Two-electron density-matrix bounds for NSe, (11e, 8o)

The bond length is set to 1.64 Å. H is the Coulomb Hamiltonian of 11 electrons in the 8 natural orbitals of a ²B₁ CASSCF/cc-pVDZ solution, with 15 inner orbitals (8 a₁, 1 a₂, 3 b₁, 3 b₂) kept full. This finite model is defined by its integrals in double precision, and its lower bounds say nothing about the continuum.

Orbitals (C2v labels; main atomic weights):
1 (a₁): mainly s (σ); Se 4s 82%, N 2s 15%
2 (a₁): σ on N; N 2s 74%, N 2p 9%
3 (b₁): π; Se 4p 70%, N 2p 30%
4 (a₁): σ; N 2p 57%, Se 4p 39%
5 (b₂): π; Se 4p 57%, N 2p 42%
6 (b₁): π*; N 2p 69%, Se 4p 30%
7 (b₂): π*; N 2p 57%, Se 4p 43%
8 (a₁): σ*; Se 4p 46%, N 2p 30%

The determinant Φ with occupations |22222100⟩ and unpaired spins up lies at −2454.1588 hartree. E is H's lowest doublet eigenvalue, in millihartree (mEh) from there, and −E will be called the correlation energy. How closely does each positivity condition bound E, and what does it forbid?

Energy bounds are rounded outwards (lower ones down, upper ones up). The gaps and percentages that follow come from the printed numbers, and are rounded down where marked ≥.

⟨H⟩ is linear in the one- and two-electron density matrices (the moments), so its minimum under conditions that every state obeys is a lower bound, here certified in interval arithmetic. The minimizing moments are called the optimum. With annihilators a, occupations n = a†a and their total N, ⟨B†B⟩ ≥ 0 for any linear combination B of monomials aa (D), a†a† (Q) or a†a (G). For aaa (T1) or a†aa (T2), the three-electron terms cancel in ⟨B†B + BB†⟩ ≥ 0. With S_z = S = 1/2, the sum rules are ⟨X(N↑ − 6)⟩ = ⟨X(N↓ − 5)⟩ = ⟨XS₊⟩ = 0 for X = 1 or a†a. They fix 15 ↑↑, 30 ↑↓ and 10 ↓↓ electron pairs, and 1, 6 and 3 hole pairs. The 876 distinct moments fill blocks of these sizes.
operators | A₁ | A₂ | B₁ | B₂
D, Q, ΔS_z = 0 | 24 | 8 | 16 | 16
D, Q, ΔS_z = ±1 | 8 | 4 | 8 | 8
G, ΔS_z = 0 | 48 | 16 | 32 | 32
G, ΔS_z = ±1 | 24 | 8 | 16 | 16
T1, ΔS_z = ±1/2 | 64 | 48 | 56 | 56
T1, ΔS_z = ±3/2 | 12 | 16 | 14 | 14
T2, ΔS_z = ±1/2 | 224 | 144 | 184 | 184
T2, ΔS_z = ±3/2 | 64 | 48 | 56 | 56

H couples Φ by V = 147 mEh to a function with occupations |22220120⟩ that lies Δ = 512 above it, so those two alone reach about Δ/2 − √(V² + Δ²/4) = −39. Full CI (252 ²B₁ functions) gives a state Ψ with the leading weights |22222100⟩ 0.902, |22220120⟩ 0.031, |22121210⟩ 0.021, |22211111⟩ 0.014, |22112201⟩ 0.0077, |22202102⟩ 0.0056 and occupations 1.997, 1.991, 1.966, 1.960, 1.887, 1.033, 0.122, 0.043. Ψ proves E ≤ −112.134 and is numerically exact, so a lower bound's gap to that is its own slack. Among cheaper upper bounds, CISD (57 functions) gives −102.7, CISDT (152 functions) gives −105.8 and CISDTQ (234 functions) gives −111.85, with excitations counted by orbital occupations.

In the ladder, Pauli caps each spin orbital at one electron. An eigenvalue is the least value of a condition's mean square over B with coefficients of norm 1, and the last column has those below −10⁻⁵ of the next two conditions, at each optimum.
conditions | E ≥ | gap | gap over −E | seconds | eigenvalues
D | −9937 | 9824.866 | 8762% | 0.3 | Q −4.3, G −24
D+Pauli | −6892 | 6779.866 | 6046% | 0.3 | Q −1.0, G −7.7
DQ | −548 | 435.866 | 389% | 0.3 | G −1.1, T1 −0.34
DG | −169.7 | 57.566 | 51% | 0.4 | Q −0.14, T1 −0.12
DQG | −120.81 | 8.676 | 7.7% | 0.5 | T1 −0.0058, T2 −0.0088
DQG+T1 | −119.42 | 7.286 | 6.5% | 0.9 | T2 −0.0062
DQG+T2 | −112.798 | 0.664 | 0.59% | 6.3 | –
DQG+T1+T2 | −112.798 | 0.664 | 0.59% | 7.0 | –

D alone lets orbital 1 [mainly s (σ)] hold 5.05 electrons, and Pauli closes 31% of the D gap.

The D+Pauli optimum violates Q, for example on orbitals 1 [mainly s (σ)] and 7 [π*]. For B = a†₁↑a†₇↑, B†B = (1−n₁↑)(1−n₇↑) = 1 − n₁↑ − n₇↑ + n₁↑n₇↑ has the rounded mean 0.000 in Ψ, but −0.792 in that optimum. In all, Q closes 94% of the D+Pauli gap. Imposing this inequality alone gives E ≥ −6855, or 0.6% of the gain from Q. All of Q on these 2 orbitals gives E ≥ −6789, or 1.6% of that gain.

The DQ optimum violates G, for example on orbitals 2 [σ on N], 7 [π*] and 8 [σ*]. Take B₁ = a†₂↑a₇↑ and B₂ = a†₇↓a₈↓.
rounded mean of | Ψ | DQ
B₁†B₁ = (1−n₂↑)n₇↑ = n₇↑ − n₂↑n₇↑ | 0.004 | 0.009
B₂†B₂ = (1−n₇↓)n₈↓ = n₈↓ − n₇↓n₈↓ | 0.016 | 0.007
B₁†B₂ = a†₇↑a₂↑a†₇↓a₈↓ = a†₇↑a†₇↓a₈↓a₂↑ | 0.000 | 0.084
In the last column the cross term's size exceeds the Cauchy–Schwarz limit √(0.009×0.007) = 0.008. For B = B₁ − B₂, ⟨B†B⟩ = 0.009 + 0.007 − 2×0.084 = −0.152, against 0.020 in Ψ. In all, G closes 98% of the DQ gap. Imposing this 2×2 block alone gains next to nothing. All of G on these 3 orbitals gives E ≥ −546, or 0.5% of the gain from G.

The DG optimum violates Q, for example on orbitals 5 [π] and 7 [π*]. For B = a†₅↓a†₇↑, B†B = (1−n₅↓)(1−n₇↑) = 1 − n₅↓ − n₇↑ + n₅↓n₇↑ has the mean 0.014 in Ψ, but −0.053 in that optimum. In all, Q closes 85% of the DG gap. Imposing this inequality alone gives E ≥ −168.2, or 3.1% of the gain from Q. All of Q on these 2 orbitals gives E ≥ −165.0, or 9.6% of that gain.

The DQG optimum violates T1, for example on orbitals 2 [σ on N], 5 [π] and 7 [π*]. Take B₁ = a₅↓a₂↓a₂↑ and B₂ = a₇↓a₇↑a₅↓ (braces are anticommutators).
rounded mean of | Ψ | DQG
{B₁†, B₁} = n₂↑n₂↓n₅↓ + (1−n₂↑)(1−n₂↓)(1−n₅↓) = 1 − n₂↑ − n₂↓ − n₅↓ + n₂↑n₂↓ + n₂↑n₅↓ + n₂↓n₅↓ | 0.940 | 0.937
{B₂†, B₂} = n₅↓n₇↑n₇↓ + (1−n₅↓)(1−n₇↑)(1−n₇↓) | 0.005 | 0.000
{B₁†, B₂} = [n₅↓ + (1−n₅↓)]a†₂↑a†₂↓a₇↓a₇↑ = a†₂↑a†₂↓a₇↓a₇↑ | −0.055 | −0.063
In the last column B₂ has a mean square of about zero, which by Cauchy–Schwarz leaves no room for such a cross term. For B = B₁ + 10B₂, ⟨B†B + BB†⟩ = 0.937 + 100×0.000 − 20×0.063 = −0.323, against 0.340 in Ψ. In all, T1 closes 16% of the DQG gap. Imposing this 2×2 block alone gives E ≥ −120.75, or 4.3% of the gain from T1. All of T1 on these 3 orbitals gives E ≥ −120.75, or 4.3% of that gain.

The DQG optimum violates T2, for example on orbitals 5 [π] and 6, 7 [π*]. For B = a†₆↑a₇↓a₅↓, {B†, B} = n₅↓(1−n₆↑)n₇↓ + (1−n₅↓)n₆↑(1−n₇↓) = n₆↑ − n₅↓n₆↑ + n₅↓n₇↓ − n₆↑n₇↓ has the mean 0.002 in Ψ, but −0.002 in that optimum. In all, T2 closes 92% of the DQG gap. Imposing this inequality alone gives E ≥ −120.78, or 0.4% of the gain from T2. All of T2 on these 3 orbitals gives E ≥ −120.78, or 0.4% of that gain.

The DQG+T1 optimum violates T2, for example on orbitals 2 [σ on N], 6 [π*] and 8 [σ*]. Take B₁ = a†₈↑a₆↑a₂↑ and B₂ = a†₂↓a₆↓a₂↑.
rounded mean of | Ψ | DQG+T1
{B₁†, B₁} = n₂↑n₆↑(1−n₈↑) + (1−n₂↑)(1−n₆↑)n₈↑ = n₈↑ + n₂↑n₆↑ − n₂↑n₈↑ − n₆↑n₈↑ | 0.9705 | 0.9574
{B₂†, B₂} = n₂↑(1−n₂↓)n₆↓ + (1−n₂↑)n₂↓(1−n₆↓) | 0.0007 | 0.0001
{B₁†, B₂} = [n₂↑ + (1−n₂↑)]a†₂↓a†₆↑a₈↑a₆↓ = a†₂↓a†₆↑a₈↑a₆↓ | 0.0192 | 0.0327
In the last column the cross term's size exceeds the Cauchy–Schwarz limit √(0.9574×0.0001) = 0.0098. For B = B₁ − 19B₂, ⟨B†B + BB†⟩ = 0.9574 + 361×0.0001 − 38×0.0327 = −0.2491, against 0.4936 in Ψ. In all, T2 closes 91% of the DQG+T1 gap. Imposing this 2×2 block alone gives E ≥ −119.40, or 0.3% of the gain from T2. All of T2 on these 3 orbitals gives E ≥ −119.31, or 1.7% of that gain.

The optima's moments, here and above, are uncertified. In this selection, n with no arrow counts both spins, and S is an orbital's spin.
rounded mean of | Ψ | DQG+T1+T2 | DQG+T1 | DQG | DQ
n₁ | 1.997 | 1.997 | 1.995 | 1.995 | 1.990
n₂ | 1.991 | 1.991 | 1.988 | 1.988 | 1.975
n₃ | 1.966 | 1.965 | 1.958 | 1.959 | 1.793
n₄ | 1.960 | 1.959 | 1.954 | 1.953 | 1.638
n₅ | 1.887 | 1.887 | 1.878 | 1.876 | 1.630
n₆ | 1.033 | 1.033 | 1.028 | 1.029 | 1.183
n₇ | 0.122 | 0.124 | 0.150 | 0.152 | 0.409
n₈ | 0.043 | 0.045 | 0.049 | 0.049 | 0.383
a†₇↑a†₇↓a₅↓a₅↑ | −0.174 | −0.174 | −0.184 | −0.189 | −0.388
a†₈↑a†₈↓a₄↓a₄↑ | −0.081 | −0.083 | −0.088 | −0.092 | −0.380
a†₇↑a†₇↓a₂↓a₂↑ | −0.055 | −0.056 | −0.061 | −0.063 | −0.064
S₅·S₇ | −0.022 | −0.022 | −0.023 | −0.021 | −0.008
S₄·S₈ | −0.016 | −0.016 | −0.017 | −0.017 | −0.001

So −112.798 ≤ E ≤ −112.134. CISD provably holds at least 102.7/120.81 ≥ 85.0% of the correlation energy by DQG, and 102.7/112.798 ≥ 91.0% by DQG+T1+T2.